Charge transfer with three strictly correlated electrons on 6 sites of a square lattice

A finite lattice model has three electrons, at most one per site. The sites are A (0,0), B (1,0), C (3,0), D (4,0), E (3,1), F (4,1):

  A B   C D
        E F

The Coulomb pair energy 120/r is rounded to w = 120, 85, 60, 54, 40, 38, 30, 29 at squared distances r² = 1, 2, 4, 5, 9, 10, 16, 17. For 0 ≤ x ≤ 0.7 the mean occupations are ρ = A 0.7 − x, B 0.5, C 1 − x, D 0.2 + x, E 0.5, F 0.1 + x. A plan is a mixture of configurations (lists of occupied sites) with these means, and V(x) is the least mean repulsion of any plan.

The pair energies are
    B  C   D   E   F
A 120 40  30  38  29
B     60  40  54  38
C        120 120  85
D             85 120
E                120

Lower bounds. For a potential u on the sites, let c be the least of repulsion minus summed u over the 20 configurations. Averaging over a plan gives V(x) ≥ c + Σ u_i ρ_i(x), a line of slope u_D + u_F − u_A − u_C. Each u below is optimal at the stated x, and a configuration that attains c is in brackets.
1. At x = 0, u = (37, 67, 86, 37, 45, 0) has c = 220 − 190 = 30 (ABC) and Σuρ = 175.3 − 86x, so V ≥ 205.3 − 86x.
2. At x = 0.7, u = (0, 29, 156, 171, 156, 175) has c = 154 − 331 = −177 (ACF) and Σuρ = 300.2 + 190x, so V ≥ 123.2 + 190x.
3. Lines 1 and 2 cross at x ≈ 0.30, where u = (0, 29, 175, 127, 135, 91) has c = 190 − 302 = −112 (ACD) and Σuρ = 291.5 + 43x, so V ≥ 179.5 + 43x.
4. Lines 2 and 3 cross at x ≈ 0.38, where u = (0, 29, 175, 171, 135, 135) has c = 190 − 346 = −156 (ACD) and Σuρ = 304.7 + 131x, so V ≥ 148.7 + 131x.
5. Lines 2 and 4 cross at x ≈ 0.43, where u = (0, 29, 175, 171, 171, 171) has c = 154 − 346 = −192 (ACF) and Σuρ = 326.3 + 167x, so V ≥ 134.3 + 167x.
6. Lines 2 and 5 cross at x ≈ 0.48, where u = (0, 29, 171, 171, 171, 175) has c = 154 − 346 = −192 (ACF) and Σuρ = 322.7 + 175x, so V ≥ 130.7 + 175x.

Upper bounds. At both ends, and wherever the highest line changes, a plan attains it:
x = 0: 0.5 ACE + 0.2 ABC + 0.2 BCD + 0.1 BCF costs 0.5·198 + 0.2·220 + 0.2·220 + 0.1·183 = 205.3.
Lines 1 and 3, x = 25.8/129 = 0.2: 0.3 ACE + 0.3 BCF + 0.2 ACD + 0.2 BDE costs 0.3·198 + 0.3·183 + 0.2·190 + 0.2·179 = 188.1.
Lines 3 and 4, x = 30.8/88 = 0.35: 0.35 BDE + 0.3 ACF + 0.15 BCF + 0.15 CDE + 0.05 ACD costs 0.35·179 + 0.3·154 + 0.15·183 + 0.15·325 + 0.05·190 = 194.55.
Lines 4 and 5, x = 14.4/36 = 0.4: 0.4 BDE + 0.3 ACF + 0.1 BCF + 0.1 CDE + 0.1 CDF costs 0.4·179 + 0.3·154 + 0.1·183 + 0.1·325 + 0.1·325 = 201.1.
Lines 5 and 6, x = 3.6/8 = 0.45: 0.45 BDE + 0.25 ACF + 0.2 CDF + 0.05 BCF + 0.05 CEF costs 0.45·179 + 0.25·154 + 0.2·325 + 0.05·183 + 0.05·325 = 209.45.
Lines 6 and 2, x = 7.5/15 = 0.5: 0.4 BDE + 0.2 ACF + 0.2 CDF + 0.1 BCF + 0.1 DEF costs 0.4·179 + 0.2·154 + 0.2·325 + 0.1·183 + 0.1·325 = 218.2.
x = 0.7: 0.3 DEF + 0.2 BDE + 0.2 BDF + 0.2 CDF + 0.1 BCF costs 0.3·325 + 0.2·179 + 0.2·198 + 0.2·325 + 0.1·183 = 256.2.
Mixing neighbouring plans attains it in between, so V is exact throughout. Its greatest sag below its end-to-end chord is 36.2, and relative to that the largest gap was 35% with 2 lines, 8.0% with 3, 3.2% with 4 and 0.72% with 5.

At a kink two potentials are optimal, so their difference stops a combination of counts n from fluctuating:
x | slope | in every optimal plan
0.2 | −86 → 43 | n(F) − n(C) − 127n(A) − 128n(B) = −128, and also n(AB) = 1
0.35 | 43 → 131 | n(DF) = 1
0.4 | 131 → 167 | n(EF) = 1
0.45 | 167 → 175 | n(F) − n(C) = 0
0.5 | 175 → 190 | n(CE) = 1
For any bias b between −86 and 43, V(x) − bx is least at x = 0.2.